Beyond T2 with three-electron density matrices: chloroform (CHCl₃) with C–Cl at 2.1 Å, (6e, 6o)

The model geometry is C3v, with these bond lengths in Å: each C–Cl 1.77; C–H 1.09. Angle: Cl1–C–Cl2 110°. From there C–Cl1, C–Cl2 and C–Cl3 are set to 2.1 Å, the pieces moving rigidly. H is the Coulomb Hamiltonian of 6 electrons in the 6 natural orbitals of a ¹A′ CASSCF/6-31G solution, with 26 inner orbitals (16 a′, 10 a″) kept full. This finite model is defined by its integrals in double precision, and its lower bounds say nothing about the continuum.

Orbitals (Cs labels; main atomic weights):
1 (a′): σ(C–Cl); Cl 3p 45%, C 2p 27%
2 (a′): σ(C–Cl1); Cl1 3p 42%, C 2p 37%
3 (a″): σ(C–Cl2, C–Cl3); Cl2/Cl3 3p 63%, C 2p 37%
4 (a′): σ*(C–Cl); Cl 3p 54%, C 2s 24%
5 (a′): σ*(C–Cl1); C 2p 59%, Cl1 3p 24%
6 (a″): σ*(C–Cl2, C–Cl3); C 2p 59%, Cl2/Cl3 3p 37%

The determinant Φ with occupations |222000⟩ lies at −1416.7034 hartree. E is H's lowest singlet eigenvalue, in millihartree (mEh) from there, and −E will be called the correlation energy. How much of the gap that the two-electron conditions leave do the four three-electron conditions close, and which of them matter?

Energy bounds are rounded outwards (lower ones down, upper ones up). The gaps and percentages that follow come from the printed numbers, except the last sentence's shares, which are rounded to add up to 100%.

⟨H⟩ is linear in the one- and two-electron density matrices (the moments), so its minimum under conditions that every state obeys is a lower bound, here certified in interval arithmetic. The minimizing moments are called the optimum. With annihilators a, occupations n = a†a and their total N, ⟨B†B⟩ ≥ 0 for any linear combination B of monomials aa (D), a†a† (Q) or a†a (G). For aaa (T1) or a†aa (T2), the three-electron terms cancel in ⟨B†B + BB†⟩ ≥ 0. The moments are spin-invariant, and obey the sum rules ⟨X(N − 6)⟩ = ⟨XS_z⟩ = 0 for X = 1 or a†a.

Full CI (95 ¹A′ functions) gives a state Ψ with the leading weights |222000⟩ 0.872, |112110⟩ 0.021, |121101⟩ 0.021, |202020⟩ 0.014, |220002⟩ 0.014, |022200⟩ 0.013. Ψ proves E ≤ −116.3232 and is numerically exact, so a lower bound's gap to that is its own slack. With two-electron moments alone:
conditions | E ≥ | gap | gap over −E | seconds
DQG | −125.18 | 8.8568 | 7.6% | 0.1
DQG+T1 | −119.41 | 3.0868 | 2.7% | 0.2
DQG+T1+T2 | −117.026 | 0.7028 | 0.60% | 0.7

T1 and T2 each ask only that a sum of two squares be positive. With three-electron moments as further unknowns, each square can be held positive alone: ⟨B†B⟩ ≥ 0 for B of type aaa (D3) and a†a†a† (Q3), which add up to T1, and a†aa (E3) and a†a†a (F3), which add up to T2. The sum rules, now also with X = a†a†aa, tie the 20 electron triples to the 15 pairs. The unknowns grow from 204 to 1,579, and the new conditions are matrices of these sizes, by spatial symmetry.
operators | a′ | a″
D3, Q3, spin 1/2 | 36 | 34
D3, Q3, spin 3/2 | 8 | 12
E3, F3, spin 1/2 | 112 | 104
E3, F3, spin 3/2 | 44 | 46

Each line below adds some of them to DQG+T1+T2. An eigenvalue is the least value of a condition's mean square over B with coefficients of norm 1, and the last column has those below −10⁻⁵ of the conditions left out, at the optimum found. That optimum is uncertified. Its three-electron moments do not enter ⟨H⟩ and need not be unique, so one violated inequality can sometimes be mended at no cost, even where the whole condition cannot.
added | E ≥ | gap over −E | share of the DQG+T1+T2 gap closed | seconds | eigenvalues
D3 and Q3 | −117.025 | 0.60% | 0.1% | 5.4 | E3 −0.0027, F3 −0.0026
E3 | −116.4252 | 0.088% | 85% | 8.4 | Q3 −0.00027, F3 −0.00052
F3 | −116.4179 | 0.081% | 87% | 8.3 | D3 −0.00024, Q3 −0.00001, E3 −0.00032
E3 and F3 | −116.3467 | 0.020% | 97% | 9.2 | –
all four | −116.3459 | 0.020% | 97% | 11 | –

With D3 and Q3, the optimum violates E3, for example on orbitals 2 [σ(C–Cl1)], 3 [σ(C–Cl2, C–Cl3)], 4 [σ*(C–Cl)], 5 [σ*(C–Cl1)] and 6 [σ*(C–Cl2, C–Cl3)]. Take B₁ = a†₅↓a₄↑a₂↑, B₂ = a†₆↓a₄↑a₃↑, B₃ = a†₂↓a₅↑a₄↑ and B₄ = a†₃↓a₆↑a₄↑.
rounded mean of | Ψ | optimum
B₁†B₁ = n₂↑n₄↑(1−n₅↓) = n₂↑n₄↑ − n₂↑n₄↑n₅↓ | 0.0318 | 0.0325
B₂†B₂ = n₃↑n₄↑(1−n₆↓) | 0.0318 | 0.0325
B₃†B₃ = (1−n₂↓)n₄↑n₅↑ | 0.0020 | 0.0013
B₄†B₄ = (1−n₃↓)n₄↑n₆↑ | 0.0020 | 0.0013
B₁†B₂ = −n₄↑a†₂↑a†₆↓a₅↓a₃↑ | −0.0034 | −0.0031
B₁†B₃ = n₄↑a†₂↑a†₂↓a₅↓a₅↑ | −0.0068 | −0.0064
B₁†B₄ = −n₄↑a†₂↑a†₃↓a₆↑a₅↓ | 0.0019 | 0.0017
B₂†B₃ = −n₄↑a†₂↓a†₃↑a₆↓a₅↑ | 0.0019 | 0.0017
B₂†B₄ = n₄↑a†₃↑a†₃↓a₆↓a₆↑ | −0.0068 | −0.0064
B₃†B₄ = −n₄↑a†₃↓a†₅↑a₆↑a₂↓ | −0.0007 | 0.0003
For B = B₁ − B₂ + 4B₃ − 4B₄, the last column gives ⟨B†B⟩ = 0.0325 + 0.0325 + 16×0.0013 + 16×0.0013 + 2×0.0031 − 8×0.0064 − 8×0.0017 − 8×0.0017 − 8×0.0064 − 32×0.0003 = −0.0264, against 0.0176 in Ψ. T2 lets this pass, because the optimum's ⟨BB†⟩ is about 27, which makes up for it. Imposing this 4×4 block alone gains next to nothing.

The optima can be compared with Ψ. In this selection, n with no arrow counts both spins, and S is an orbital's spin.
rounded mean of | Ψ | all four | DQG+T1+T2 | DQG
n₁ | 1.917 | 1.917 | 1.916 | 1.906
n₂, n₃ | 1.907 | 1.907 | 1.906 | 1.900
n₄ | 0.111 | 0.111 | 0.112 | 0.111
n₅, n₆ | 0.079 | 0.079 | 0.080 | 0.092
a†₅↑a†₅↓a₂↓a₂↑ | −0.123 | −0.123 | −0.124 | −0.138
a†₄↑a†₄↓a₁↓a₁↑ | −0.118 | −0.118 | −0.120 | −0.137
a†₄↑a†₄↓a₂↓a₂↑ | −0.073 | −0.073 | −0.072 | −0.059
S₄·S₅ | −0.020 | −0.020 | −0.020 | −0.022
S₁·S₂ | −0.016 | −0.016 | −0.017 | −0.015

So −116.3459 ≤ E ≤ −116.3232. The three-electron conditions divide the gap by about 0.7028/0.0227 = 31, for 16 times the run time. What is left is the sum of the certificate's squares in Ψ. In the one found, before rounding, F3 holds 47%, E3 holds 47%, Q3 holds 4% and the others 2%.